An acceptor in a spherical valence band without spin–orbit coupling under uniaxial strain

The Luttinger parameters are γ₁ = 1 and γ₂ = γ₃ = 0.3. With spin-1 matrices J, in effective atomic units, H = 1.1p² − 0.9(p·J)² + 0.25J_z² − 1/r. Enclose E, the lowest level with F_z = L_z + J_z = 0 and odd parity, in the 3D continuum.

Bounds are rounded outwards (lower ones down, upper ones up). Gaps and percentages come from the printed numbers.

The bands' inverse masses are 0.4 and 2.2. At p = 0 the states J_z = 1, 0, −1 have energies 0.25, 0 and 0.25, so the lowest edge is E₀ = 0. The kinetic energy is ½p·Gp for a 9×9 matrix G, whose symmetric choice has eigenvalues −0.5 (×3), 1.3 (×5) and 4. The momenta commute, so 0.9iε_abc J_c can be added to G_ab for free, which makes them 0.4 (×8) and 5.8.

The kinetic energy is at least 0.2p², and the sector's lowest Coulomb level has n = 2, so E ≥ −1/(2·0.4·2²) ≥ −0.3125. From above, the trial function r e^(−λr) with nℓ, m, spin = 2p, 0, 0 has ⟨H⟩ = 0.74λ² − 0.5λ, and λ = 0.34 gives E ≤ −0.0844.

To prove E ≥ ε, show that H − ε has no negative eigenvalue. For a share t of the kinetic energy, write H − ε = [t(p² + λ²)/2 − 1/r] + W. The bracket is diagonal in the Sturmians, which are Coulomb functions with the common exponent λ and ⟨1/r⟩ = 1. Its entries are tλn − 1, with n = radial nodes + ℓ + 1, so only the first few are negative. W is a sum of squares ‖Xψ‖². Projecting each Xψ on a few Sturmians can only lower it, and leaves a finite matrix (Bazley–Fox).

Now every square is projected on n ≤ N + 1 and ℓ ≤ max ℓ + 1. The upper bound is Rayleigh–Ritz's on n ≤ N, with its own λ, and both are checked in interval arithmetic.
N | max ℓ | functions | λ | t | lower | upper | gap/binding | seconds, given λ
2 | 1 | 3 | 0.95 | 0.398 | −0.182 | −0.087 | 0.62 | 0.1
3 | 2 | 6 | 0.9 | 0.39 | −0.166 | −0.090 | 0.50 | 0.2
4 | 3 | 12 | 0.9 | 0.38 | −0.1562 | −0.1446 | 0.076 | 0.2
6 | 5 | 27 | 0.9 | 0.378 | −0.15343 | −0.15219 | 0.0081 | 0.2
8 | 6 | 45 | 0.9 | 0.378 | −0.15310 | −0.15276 | 0.0022 | 0.2
11 | 7 | 84 | 0.9 | 0.37 | −0.153002 | −0.152946 | 3.7e-4 | 0.2
15 | 8 | 132 | 0.9 | 0.37 | −0.1529743 | −0.1529614 | 8.4e-5 | 0.3
21 | 9 | 240 | 0.9 | 0.37 | −0.1529670 | −0.15296478 | 1.5e-5 | 0.5
29 | 11 | 414 | 0.9 | 0.37 | −0.15296540 | −0.15296494 | 3.0e-6 | 1
40 | 14 | 693 | 0.9 | 0.37 | −0.152965052 | −0.152964954 | 6.4e-7 | 2
The binding energy obeys 0.152964954 ≤ −E ≤ 0.152965052, and relative gaps use its lower end. The earlier lower bound falls short of the best upper one by 104% (heaviest mass).

At N = 21 and ε = −0.1529670, W = ½p·(G − 0.37)p + diag(0.253117, 0.003117, 0.253117).

Keeping only the lowest angular momenta, at N = 21 and the same λ, with t searched afresh:
max ℓ | its weight in ψ at N = 40 (uncertified) | lower | upper
1 | 0.77806 | −0.182 | −0.090
3 | 0.21432 | −0.1540 | −0.1501
5 | 0.00746 | −0.152988 | −0.152899
7 | 1.6e-4 | −0.1529673 | −0.1529636

The best Ritz function's moments (uncertified), with the first trial's in brackets, are ⟨1/r⟩ ≈ 0.384 (0.170), ⟨r⟩ ≈ 3.51 (7.35), ⟨p²⟩ ≈ 0.789 (0.116) and ⟨J_z²⟩ ≈ 0.155 (0).

Other levels, bounded the same way:
sector | level | lower | upper | level − E ≥ | ≤
F_z = 1, even | 1 | −0.63430 | −0.63420 | −0.48134 | −0.48123
F_z = 0, even | 1 | −0.85096 | −0.85089 | −0.69800 | −0.69792
F_z = 1, odd | 1 | −0.25918 | −0.25917 | −0.10622 | −0.10620

The sector's lowest level of H + gJ_z² is concave in g, and its slope is the mean ⟨J_z²⟩. So the chords between lower bounds at ±g and E ≤ −0.152964954 enclose that mean.
g | lower at g | lower at −g | mean ≥ | ≤
0.07 | −0.143472925 | −0.165476397 | 0.135 | 0.179
0.007 | −0.151893220 | −0.154066962 | 0.1531 | 0.1575
0.0008 | −0.152841049 | −0.153089448 | 0.15488 | 0.15562